Dicke model of 10 qubits with a diamagnetic term

N = 10 qubits with Pauli matrices X, Y, Z couple to an untruncated mode through q = a + a† and y = ΣXᵢ/√N. In units of a's quantum,
H = a†a + 0.25ΣZᵢ + 0.25q² + 0.3qy.
Enclose the ground energy E over all spin sectors, and ⟨q²⟩.

Bounds and percentage ranges are rounded outwards (lower ends down, upper ends up), and product states' energies are rounded up. Gaps and percentage errors come from the printed numbers.

With |A|² = A†A, a†a = |a − a†|²/4 + q²/4 − 1/2, so the commuting coordinates x = (q, y) have the potential xᵀKx/4, with K = [2, 0.6; 0.6, 0]. The qubits' splitting is Δ = 0.5. If their total spin were an oscillator (Holstein–Primakoff), the squared frequencies would be the eigenvalues of diag(1, 0.5)(K + diag(0, 0.5)), so z² − 2.25z + 0.32 = 0 and z ≈ 0.153, 2.10. The unrounded roots estimate E as (Σ√z − 1.5)/2 − 2.5 ≈ −2.330575. A product state with ⟨X⟩ = 0, and each mode in its best Gaussian state, gives E ≤ −2.292893. Ritz's method on 891 permutation-symmetric states about it gives E ≤ −2.329976, a gain of C ≈ 0.0371.

From below, subtract |A|²/4 for one operator A on each mode and each qubit, as if the ground state were a Gaussian in x.
For a: A = (a − a†) + 1.395q + 0.325y. Its commutator leaves (1.395 − 1)/2 = 0.1975.
For a qubit: A = −icY + 0.717(X − y/√10) + (0.228q + 0.638y)/√10. Its own X has the weight 0.717 + (0.638 − 0.717)/10 = 0.7091, so c = 0.5/0.7091 ≈ 0.7051192 makes the commutator supply 0.25Z. In the sum over the group, Σ(X − y/√N)² = N − y² and its cross terms cancel, so the group costs 10(c² + 0.717²)/4 ≤ 2.528206.
Let W's rows be the linear forms in x that end each A. What is left of K is
K + diag(0, 0.717²) − WᵀW = [0.001991, 0.001161; 0.001161, 0.00142].
That is positive semidefinite, with the nonzero pivots 0.0020, 7.4e-4, so E ≥ 0.1975 − 2.528206 = −2.330706.

With more digits, and with parts of W left out:
restriction | lower bound | gap/C | time
no x in the mode's A (adiabatic) | −3.001 | 18 | 9 ms
W diagonal | −2.602 | 7.3 | 9 ms
no q in the qubits' A | −2.343 | 0.35 | 10 ms
no y in the mode's A | −2.430 | 2.7 | 10 ms
no restriction | −2.330053 | 0.0021 | 10 ms
The oscillator estimate is too low by 1.4% to 1.7% of C.

Re-optimized squares give H + 0.01q² ≥ −2.322288 and H − 0.01q² ≥ −2.337922. Subtracting E ≤ −2.329976 and dividing shows 0.7688 ≤ ⟨q²⟩ ≤ 0.7946 in the ground state, where a's vacuum has 1.

With one thing changed, and C taken afresh in each row:
change | product state's ⟨X⟩ | its energy | oscillator estimate | E | gap/C
mode–qubit couplings × 0.25 | 0 | −2.2928932 | −2.2949852 | [−2.2949842, −2.2949838] | 1.9e-4
× 0.5 | 0 | −2.2928932 | −2.3014388 | [−2.3014175, −2.3014148] | 3.2e-4
× 0.75 | 0 | −2.292893 | −2.312859 | [−2.312732, −2.312715] | 8.6e-4
× 1.5 | 0 | −2.2928 | −2.4035 | [−2.3951, −2.3935] | 0.016
× 2 | 0.72 | −2.460 | unstable | [−2.618, −2.577] | 0.35
each N × 4 | 0 | −9.792893 | −9.830575 | [−9.830441, −9.830418] | 6.1e-4
each N × 20 | 0 | −49.7928932 | −49.8305748 | [−49.8305481, −49.8305431] | 1.3e-4